Free energy of the Blume–Capel model on a two-dimensional net with coordination 2, 4 and 5

The infinite net has sites A, B, C and D in each cell (x,y). The bonds are A–B, A–C(−1,0), B–B(0,1), B–D, B–D(0,−1), C–C(0,1), C–D, C–D(0,−1) and their translates, where a bare letter means cell 0. Each site has a spin σ = +1, 0 or −1. The Boltzmann weight has a factor (1/3)^(σᵢσⱼ) for each bond and (1/6)^(σᵢ²) for each site. Z sums these weights on a box of N sites with free boundaries. Bound p = lim (ln Z)/N, which is −βf per site.

Bounds are rounded outwards (lower ones down, upper ones up). Gaps and percentages come from the printed numbers.

Give the states +, 0, − independent probabilities (1/8, 3/4, 1/8) on every site. By Gibbs–Bogoliubov, p is at least any state's entropy plus its mean log weight, here 0.7356 + (1/4) ln(1/6), so p ≥ 0.2876.

Order the sites by y, then x, then letter, and write the weight as a product of one factor W per site, which depends on that site and on a few earlier ones, its shield. Summing over the last site turns its W into a number R(shield), and so on backwards, so each site multiplies Z by between min R and max R. Moving a positive factor from some sites in one W to their translates in another leaves p unchanged, and can make R more even. Each site is numbered 0, and its shield 1, 2, … is the first k of its list, but always includes those before the semicolon, with which it interacts.
A: C(−1,0); D(0,−1), B(0,−1), C(0,−1), D(−1,0), D(1,−1), B(1,−1)
B: A, D(0,−1), B(0,−1); C(0,−1), D(−1,0), C(−1,0), D(1,−1)
C: D(0,−1), C(0,−1); B, D(1,−1), B(1,−1), C(1,−1), D(−1,0)
D: C, B; D(−1,0), C(−1,0), D(1,−1), B(1,−1), C(1,−1)
Shield states are listed up to reversing all spins.

With nothing moved, only the sites that interact with site 0 matter.
A: W = (1/3)^(σ₀σ₁) · (1/6)^(σ₀²), so R(+) = 1/18 + 1 + 1/2 = 14/9, R(0) = 2×1/6 + 1 = 4/3.
B: W = (1/3)^(σ₀σ₁ + σ₀σ₂ + σ₀σ₃) · (1/6)^(σ₀²), so R(+++) = 1/162 + 1 + 9/2 = 446/81, R(++0) = R(+0+) = R(0++) = 1/54 + 1 + 3/2 = 68/27, R(+0−) = R(+−0) = R(0+−) = R(000) = 2×1/6 + 1 = 4/3, and otherwise R = 14/9.
C: W = (1/3)^(σ₀σ₁ + σ₀σ₂) · (1/6)^(σ₀²), so R(++) = 1/54 + 1 + 3/2 = 68/27, R(+0) = R(0+) = 1/18 + 1 + 1/2 = 14/9, R(+−) = R(00) = 2×1/6 + 1 = 4/3.
D: W = (1/3)^(σ₀σ₁ + σ₀σ₂) · (1/6)^(σ₀²), so R(++) = 1/54 + 1 + 3/2 = 68/27, R(+0) = R(0+) = 1/18 + 1 + 1/2 = 14/9, R(+−) = R(00) = 2×1/6 + 1 = 4/3.
Hence 4/3 × 4/3 × 4/3 × 4/3 ≤ e^(4p) ≤ 14/9 × 446/81 × 68/27 × 68/27, and 0.287 ≤ p ≤ 0.999.

At k = 1, move factors from 1 of A to 0 of C; 3 of B to 0 of B; 2 of C to 0 of C; 1 of C to 0 of D; 2,3 of B to 0,2 of D and 1,2 of C to 0,1 of D.
A: W = (1/3)^(σ₀σ₁) · (1/6)^(σ₀²) · (6/7)^(σ₁²), and R = 1/21 + 6/7 + 3/7 = 4/3 always.
B: W = (1/3)^(σ₀σ₁ + σ₀σ₂ + σ₀σ₃) · (1/6)^(σ₀²) · (2/3)^(σ₀² − σ₃²) · (3/5)^(σ₂σ₃), so R(+++) = 1/270 + 9/10 + 27/10 = 973/270, R(++0) = 163/81, R(++−) = R(+−+) = 185/54, R(+0+) = 163/54, R(+00) = R(0+0) = 37/27, R(+0−) = 11/6, R(+−0) = R(000) = 2×1/9 + 1 = 11/9, R(+−−) = 37/30, R(0++) = 163/90, R(0+−) = 55/18, R(00+) = 37/18.
C: W = (1/3)^(σ₀σ₁ + σ₀σ₂) · (1/6)^(σ₀²) · (7/6)^(σ₀²) · (6/5)^(σ₀² − σ₁² − σ₂²) · (2/3)^(σ₁σ₂), so R(++) = 35/2916 + 25/54 + 35/36 = 1055/729, R(+0) = R(0+) = 7/108 + 5/6 + 7/12 = 40/27, R(+−) = 2×35/144 + 25/24 = 55/36, R(00) = 2×7/30 + 1 = 22/15.
D: W = (1/3)^(σ₀σ₁ + σ₀σ₂) · (1/6)^(σ₀²) · (6/5)^(σ₀²) · (5/3)^(σ₀σ₂) · (3/2)^(σ₀σ₁), so R(++) = 1/18 + 1 + 18/25 = 799/450, R(+0) = 1/10 + 1 + 2/5 = 3/2, R(+−) = 9/50 + 1 + 2/9 = 631/450, R(0+) = 1/9 + 1 + 9/25 = 331/225, R(00) = 2×1/5 + 1 = 7/5.
Hence 4/3 × 11/9 × 1055/729 × 7/5 ≤ e^(4p) ≤ 4/3 × 973/270 × 55/36 × 799/450, and 0.298 ≤ p ≤ 0.642.

At k = 3, move factors from 3 of B to 0 of B; 2 of B to 0 of D; 2 of C to 0 of C; 1 of C to 0 of D; 1,2 of B to 0,2 of A; 1,3 of B to 0,3 of A; 2,3 of B to 0,2 of D and 1,2 of C to 0,1 of D.
A: W = (1/3)^(σ₀σ₁) · (1/6)^(σ₀²) · (4/3)^(σ₀σ₂ + σ₀σ₃), so R(+++) = 1.380, R(++0) = R(+0+) = 1.449, R(++−) = R(+00) = R(+−+) = 1.556, R(+0−) = R(+−0) = 1.708, R(+−−) = 0.031 + 1 + 0.889 = 1.920, R(0++) = 1.390, R(0+0) = R(00+) = 1.347, R(0+−) = R(000) = 2×0.1667 + 1 ≈ 1.333.
B: W = (1/3)^(σ₀σ₁ + σ₀σ₂ + σ₀σ₃) · (1/6)^(σ₀²) · (7/6)^(σ₀² − σ₂² − σ₃²) · (3/4)^(σ₁σ₂ + σ₁σ₃) · (2/3)^(σ₂σ₃), so R(+++) = 1.724, R(++0) = R(+0+) = 1.782, R(++−) = R(+−+) = 0.071 + 1.102 + 0.643 = 1.816, R(+00) = 1.648, R(+0−) = R(+−0) = 1.587, R(+−−) = 1.435, R(0++) = 0.011 + 0.490 + 0.857 = 1.358, R(0+0) = R(00+) = 1.413, R(0+−) = 1.531, R(000) = 1.389.
C: W = (1/3)^(σ₀σ₁ + σ₀σ₂) · (1/6)^(σ₀²) · (6/5)^(σ₀² − σ₁² − σ₂²) · (5/7)^(σ₁σ₂), so R(+++) = R(++0) = R(++−) = 0.011 + 0.496 + 0.893 = 1.400, R(+−+) = R(+−0) = R(+−−) = 2×0.1944 + 0.9722 = 1.361, R(00+) = R(000) = 2×0.200 + 1 = 1.400, and otherwise R = 1.389.
D: W = (1/3)^(σ₀σ₁ + σ₀σ₂) · (1/6)^(σ₀²) · (7/6)^(σ₀²) · (6/5)^(σ₀²) · (3/2)^(σ₀σ₂) · (7/5)^(σ₀σ₁), so R(+++) = R(++0) = R(++−) = 49/900 + 2 = 1849/900, R(+0+) = R(+00) = R(+0−) = 49/450 + 1 + 1/2 = 362/225, R(+−+) = R(+−0) = R(+−−) = 49/225 + 1 + 1/4 = 1321/900, R(0++) = R(0+0) = R(0+−) = 7/60 + 1 + 7/15 = 19/12, R(00+) = R(000) = 2×7/30 + 1 = 22/15.
Hence, rounding outwards, 1.333 × 1.357 × 1.361 × 22/15 ≤ e^(4p) ≤ 1.921 × 1.817 × 1.400 × 1849/900, and 0.320 ≤ p ≤ 0.577.

Next, arbitrary moved factors are optimized for each side separately, the lower one by a local search. The upper bound is then the Markov entropy decomposition, which replaces the entropy per site by that of a site given its shield. Gaps are relative to Δ = p + 0.0959, the gain over uniformly random states, which is 0.482 at the midpoint of the best bounds.
k | shield states | p ≥ | p ≤ | gap/Δ | time
1 | 26 | 0.336 | 0.434 | 20% | 0.1 s
2 | 29 | 0.337 | 0.433 | 20% | 0.1 s
3 | 56 | 0.367 | 0.404 | 7.7% | 0.2 s
4 | 164 | 0.374 | 0.398 | 5.0% | 0.2 s
5 | 488 | 0.3808 | 0.3904 | 2.0% | 0.5 s
6 | 1,460 | 0.3845 | 0.3874 | 0.60% | 3 s
7 | 4,376 | 0.3848 | 0.3871 | 0.48% | 35 s

The Bethe approximation, 0.4267, lies 8.2% of Δ above the best upper bound. At k = 5, the upper bound is 0.999 with nothing moved, 0.6819 with one-site factors, 0.3911 with pairs and 0.3904 with triples, as with all factors.

The local distribution that attains the k = 7 upper bound has, uncertified, ⟨σᵢσⱼ⟩ = −0.120 and ⟨σᵢ²⟩ = 0.393, against 0 and 0.250 in the product state. With the weight (1/6)^(σᵢ²) changed to w^(σᵢ²), w = 5/36 gives p ≤ 0.3208 and w = 1/5 gives p ≤ 0.4643. As p is convex in ln w, with slope ⟨σᵢ²⟩, chords to p ≥ 0.3848 prove 0.351 ≤ ⟨σᵢ²⟩ ≤ 0.437, averaged over sites.